Handy–Bessis bounds for the potential −0.25r + 0.5r⁴ (four dimensions, ℓ = 0)

A particle in four dimensions has H = ½p² + V(r), with V = −0.25r + 0.5r⁴ and ħ = m = 1. Its angular momentum is ℓ = 0. Bound the lowest level of this sector, E₀.

Bounds, including derived ones, are rounded outwards (lower ones down, upper ones up). Widths and widening factors come from the printed numbers.

The reduced radial function u obeys −0.5u″ + Uu = Eu, with U = 0.375r⁻² − 0.25r + 0.5r⁴, and vanishes at the origin like r^(3/2). The lowest state has no node, so μₜ = ∫rᵗ Gu dr, with G = r^(3/2), are the moments of a positive measure. For a test function Gh, (H − E)Gh = GR with
  R = −0.5h″ − 1.5r⁻¹h′ + (0.5r⁴ − 0.25r − E)h.
At E = E₀, ∫GRu dr = 0. Taking h = rᵗ gives
  0.5μₜ₊₄ − 0.25μₜ₊₁ − Eμₜ − 0.5t(t + 2)μₜ₋₂ = 0
With μ₀ = 1, in terms of E, μ₁, μ₋₁, μ₂ and μ₃,
  μ₄ = 2E + 0.5μ₁
  μ₅ = 2Eμ₁ + 3μ₋₁ + 0.5μ₂
  μ₆ = 8 + 2Eμ₂ + 0.5μ₃
  μ₇ = E + 15.25μ₁ + 2Eμ₃

Their Hankel matrix must be positive, also when weighted by r⁻¹. For instance,
  μ₂μ₄ − μ₃² = 2Eμ₂ + 0.5μ₁μ₂ − μ₃² ≥ 0
  μ₃μ₅ − μ₄² = −4E² − 2Eμ₁ − 0.25μ₁² + 2Eμ₁μ₃ + 0.5μ₂μ₃ + 3μ₃μ₋₁ ≥ 0
Where that fails, some h has R > 0, which the integral above forbids at E₀. At E = 1.7,
  h = r² − 4.5r + 5.3
  h′ = 2r − 4.5
  h″ = 2
  R = 0.5r⁶ − 2.25r⁵ + 2.65r⁴ − 0.25r³ − 0.575r² + 6.325r − 13.01 + 6.75r⁻¹
R is positive for r > 0, with minimum 0.14 at r ≈ 0.998. As h > 0 too, the local energy E + R/h exceeds E, and E₀ > 1.7 (Barta).
At E = 2.7,
  h = r⁴ − 6.2r³ + 12r² − 4.9r − 4.6
  h′ = 4r³ − 18.6r² + 24r − 4.9
  h″ = 12r² − 37.2r + 24
  R = 0.5r⁸ − 3.1r⁷ + 6r⁶ − 2.7r⁵ − 3.45r⁴ + 13.74r³ − 43.175r² + 60.88r − 35.58 + 7.35r⁻¹
R is positive for r > 0, with minimum 0.078 at r ≈ 1.44. Here h changes sign at r ≈ 2.00. Kept only where h < 0, so that hR < 0, the test function is a trial state of energy below E, so E₀ < 2.7.
The table has the best bounds found as more moments are used, each with an exactly checked h. Diagonalization guides the search for E. The interval's width is relative to the first excitation energy in this sector, E₁ − E₀ ≈ 4.16.

moments up to | matrix size | E₀ | width | seconds
r⁴ | 3 | ≥ −0.2 | — | 0.05
r⁶ | 4 | ≥ 1.94 | — | 0.07
r⁸ | 5 | [1.96, 2.62] | 0.16 | 0.09
r¹⁰ | 6 | [2.411, 2.62] | 0.050 | 0.09
r¹² | 7 | [2.413, 2.452] | 0.0094 | 0.1
r¹⁴ | 8 | [2.4423, 2.451] | 0.0021 | 0.1
r¹⁶ | 9 | [2.4428, 2.44443] | 3.9×10⁻⁴ | 0.2
r²⁰ | 11 | [2.444001, 2.444060] | 1.4×10⁻⁵ | 0.2
r²⁴ | 13 | [2.4440405, 2.4440425] | 4.8×10⁻⁷ | 0.4
r²⁸ | 15 | [2.44404170, 2.44404177] | 1.7×10⁻⁸ | 0.5

With moments up to r¹⁰: leaving out the matrix weighted by r⁻¹ widens the interval to [1.7, 3.7], by a factor of 9.6. Any positive factor may multiply both the measure and the test function, which changes the recursion. With moments up to r¹⁰, and factors scaled to the diagonalized state's size:

factor | E₀ | width
exp(−0.8r) | [2.36, 2.53] | 0.041
exp(−2r) | [2.36, 2.51] | 0.036
exp(−5r) | [2.22, 2.52] | 0.072
exp(−0.4r²) | [2.407, 2.455] | 0.012
exp(−r²) | [2.4405, 2.456] | 0.0037
exp(−2r²) | [1.9, 2.62] | 0.17

With the factor exp(−r²),
  R = −0.5h″ + (2r − 1.5r⁻¹)h′ + (0.5r⁴ − 2r² − 0.25r + 4 − E)h
  0.5μₜ₊₄ − 2μₜ₊₂ − 0.25μₜ₊₁ + [2(t + 2) − E]μₜ − 0.5t(t + 2)μₜ₋₂ = 0
At E = 2.3,
  h = r⁴ − 20r³ + 120r² − 10r + 240
  h′ = 4r³ − 60r² + 240r − 10
  h″ = 12r² − 120r + 240
  R = 0.5r⁸ − 10r⁷ + 58r⁶ + 34.75r⁵ − 105.3r⁴ − 164r³ + 194.5r² + 53r − 72 + 15r⁻¹
R is positive for r > 0, with minimum 3.0 at r ≈ 1.08. Also h > 0, so E₀ > 2.3.
At E = 2.46,
  h = r⁴ − 2r³ − 0.04r² − 0.9r − 5.04
  h′ = 4r³ − 6r² − 0.08r − 0.9
  h″ = 12r² − 12r − 0.08
  R = 0.5r⁸ − r⁷ − 2.02r⁶ + 3.3r⁵ + 7.6r⁴ − 13.27r³ − 1.9166r² + 13.074r − 7.6016 + 1.35r⁻¹
R is positive for r > 0, with minimum 0.011 at r ≈ 1.07. Here h changes sign at r ≈ 2.49, so E₀ < 2.46.

moments up to | E₀ with this factor | width | seconds
r⁴ | ≥ 1.6 | — | 0.05
r⁶ | [2.24, 3.1] | 0.21 | 0.08
r⁸ | [2.35, 2.456] | 0.025 | 0.09
r¹⁰ | [2.4405, 2.456] | 0.0037 | 0.1
r¹² | [2.4432, 2.4451] | 4.6×10⁻⁴ | 0.1
r¹⁴ | [2.44383, 2.44411] | 6.7×10⁻⁵ | 0.2
r¹⁶ | [2.4440381, 2.444072] | 8.1×10⁻⁶ | 0.2
r²⁰ | [2.44404155, 2.44404206] | 1.2×10⁻⁷ | 0.2

Together, these bounds put E₀ in [2.44404170, 2.44404177]. E₀ is concave in the coefficient of r in V, with slope ⟨r⟩. The same method gives E₀ ≥ 2.3418415 at −0.35 and E₀ ≥ 2.5456838 at −0.15. The chords to E₀ ≤ 2.44404177 at −0.25 put ⟨r⟩ in [1.0164, 1.0221], and diagonalization gives 1.0192.

Let E* be the lowest level for ℓ = 1. With test functions r^(5/2) exp(−r²) h,
  R = −0.5h″ + (2r − 2.5r⁻¹)h′ + (0.5r⁴ − 2r² − 0.25r + 6 − E)h
  0.5μₜ₊₄ − 2μₜ₊₂ − 0.25μₜ₊₁ + [2(t + 3) − E]μₜ − 0.5t(t + 4)μₜ₋₂ = 0
  μ₄ = −12 + 2E + 0.5μ₁ + 4μ₂
  μ₅ = −16μ₁ + 2Eμ₁ + 5μ₋₁ + 0.5μ₂ + 4μ₃
  μ₆ = −36 + 8E + 2μ₁ − 4μ₂ + 2Eμ₂ + 0.5μ₃
At E = 4.05,
  h = r⁴ − 7r³ + 15r² − 10r + 11
  h′ = 4r³ − 21r² + 30r − 10
  h″ = 12r² − 42r + 30
  R = 0.5r⁸ − 3.5r⁷ + 5.5r⁶ + 8.75r⁵ − 12.8r⁴ − 39.4r³ + 53.75r² + 31.25r − 68.55 + 25r⁻¹
R is positive for r > 0, with minimum 0.077 at r ≈ 1.40. Also h > 0, so E* > 4.05.
At E = 4.2,
  h = r⁴ − r³ − 2r² − 0.2r − 8.8
  h′ = 4r³ − 3r² − 4r − 0.2
  h″ = 12r² − 6r − 4
  R = 0.5r⁸ − 0.5r⁷ − 3r⁶ + 1.65r⁵ + 9.65r⁴ − 6.9r³ − 9.95r² + 11.94r − 3.84 + 0.5r⁻¹
R is positive for r > 0, with minimum 0.047 at r ≈ 0.966. Here h changes sign at r ≈ 2.45, so E* < 4.2.
Moments up to r²⁰ put E* in [4.16455511, 4.1645557], and E* − E₀ in [1.72051334, 1.72051400].